Exactly solvable pieces for the mixed-spin (1/2, 2) Heisenberg model on a modulated square lattice, J = (1/4, 3/4, 1)

Spins 1/2 (A sites) and 2 (B sites) sit on an infinite square lattice with a periodic pattern of couplings. Its 2D cell has three sites (A1, A2, B), and A2(0,1) is A2 shifted by (0,1) cells. Each cell's six bonds form three symmetry classes:
class 1, J₁ = 1/4: A1–B, A2–B (making three-site paths)
class 2, J₂ = 3/4: A1–A2(0,1), A1–A2(−1,1) (making chains)
class 3, J₃ = 1: A1–B(−1,0), A2–B(−1,0) (making three-site paths)
H = Σ J Sᵢ·Sⱼ counts each bond once, with ħ = 1. Bound the ground-state energy per site, e.

Decimal bounds are rounded outwards (lower ones down, upper ones up). Gaps and percentages come from the printed numbers.

Let cₖ be the mean of ⟨S·S⟩ over class k. The classes have 2/3, 2/3 and 2/3 bonds per site, so e = (1/6)c₁ + (1/2)c₂ + (2/3)c₃. An operator inequality on a small piece, averaged over its symmetry copies, constrains c₁, c₂ and c₃ in any state. Minimizing e under such constraints gives a lower bound. A piece's sites are numbered as listed, and a sum of spins shares its letter with its quantum number.

Single bonds allow −3/2 ≤ c₁, c₃ ≤ 1 for spins 1/2 and 2 and −3/4 ≤ c₂ ≤ 1/4 for spins 1/2 and 1/2, so e ≥ −13/8, with the optimum c = (−3/2, −3/4, −3/2).

Stars.
(a) On the two-arm star {A1, B, B(−1,0)}, K = S₂+S₃ and T = S₁+K give S₁·K = (1/2)T(T+1) − (1/2)K(K+1) − 3/8, with minimum −5/2 at (K, T) = (4, 7/2) (next −2 at (3, 5/2), then −3/2 at (2, 3/2)). Its bonds 1–2 (class 1) and 1–3 (class 3) give c₁ + c₃ ≥ −5/2, which the last optimum's −3 violates.
(b) On the two-arm star {A1, A2(0,1), B(−1,0)}, K = S₂+S₃ and T = S₁+K give S₁·K = (1/2)T(T+1) − (1/2)K(K+1) − 3/8, with minimum −7/4 at (K, T) = (5/2, 2) (next −5/4 at (3/2, 1), then 3/4 at (3/2, 2)). Its bonds 1–2 (class 2) and 1–3 (class 3) give c₂ + c₃ ≥ −7/4, which the last optimum's −9/4 violates.
By (a) and (b), e = (1/6)(c₁ + c₃) + (1/2)(c₂ + c₃) ≥ −5/12 − 7/8 = −31/24, now at c = (−1, −1/4, −3/2).

Complete multipartite pieces.
(c) On the square {A1, A1(1,0), A2(0,1), B} (opposite corners first), K = S₁+S₂, L = S₃+S₄ and T = K+L give K·L = (1/2)T(T+1) − (1/2)L(L+1) − (1/2)K(K+1), with minimum −7/2 at (K, L, T) = (1, 5/2, 3/2) (next −5/2 at (1, 3/2, 1/2)). Its bonds 1–4 (class 1), 1–3, 2–3 (class 2) and 2–4 (class 3) give c₁ + 2c₂ + c₃ ≥ −7/2, which the last optimum's −3 satisfies.
They gain nothing, as c = (−1, −1/4, −3/2) still satisfies both inequalities kept for these pieces. The other is 2c₁ + 2c₃ ≥ −5, from equal weights on the square {A1, A2, B, B(−1,0)} (opposite corners first).

Trial states give upper bounds.
Put B down and A1 and A2 up, reversing with each step along the second axis. Then 2 of 2, 2 of 2 and 2 of 2 bonds are antiparallel, so c = (−1, −1/4, −1) and e ≤ −23/24 < −0.9583.
On each antiparallel bond of class 3, with i up and j down, now apply exp(−2iθ SˣᵢSʸⱼ), and write s = sin θ, u = cos θ. These gates commute, and a partner of spin S shortens a site's mean spin by u^(2S). Summing 2S over a site's partners gives m = 4 (A1, A2) and 2 (B). With g = uᵐ⁻¹, a gated bond's ⟨S·S⟩ is multiplied by gᵢgⱼ + s(gᵢ + gⱼ), and any other's by u^(2S) for each partner that its ends don't share:
  c₁ = −u⁶
  c₂ = −(1/4)u⁸
  c₃ = −u⁴ − su − su³
At s = 0.26, c ≈ (−0.81060, −0.18895, −1.35451) and e ≤ −1.1325.
Or isolate the two-arm star {B(−1,0), A1, A2}, repeated in every cell. Rotation-averaged ground states make all other bonds vanish. On {B(−1,0), A1, A2}, K = S₂+S₃ and T = S₁+K give S₁·K = (1/2)T(T+1) − (1/2)K(K+1) − 3, with minimum −3 at (K, T) = (1, 1). So e ≤ (−3)/3 = −1.

Each row keeps the pieces above it, except in the last column. Gaps run from the exact fractions above to the −1.1325 of the gated state, relative to its magnitude.
pieces added | inequalities kept for these pieces (the strongest for each left side) | e ≥ | gap | e ≥ from these and single bonds
single bonds | 6 | −1.6250 | 43% | −1.6250
stars | 12 | −1.2917 | 14% | −1.2917
complete multipartite pieces | 2 | −1.2917 | 14% | −1.4584
The last column also rests on:
  for complete multipartite pieces, e = (1/6)c₂ + (1/2)c₃ + (1/6)(c₁ + 2c₂ + c₃) ≥ −1/8 − 3/4 − 7/12 = −35/24
Of the inequalities kept in all rows together, ten aren't printed above, as no bound in the table needs them.

So −1.2917 ≤ e ≤ −1.1325. The gated state leaves slack 0.3349 in (a) and 0.2065 in (b). Multiplied by 1/6 and 1/2, that is 35% and 65% of the gap of 0.1592. With e ≤ −1.1325, single bonds and the lettered inequalities force c₁ ≤ −0.045; c₂ ≤ 0.069; c₃ ≤ −0.848.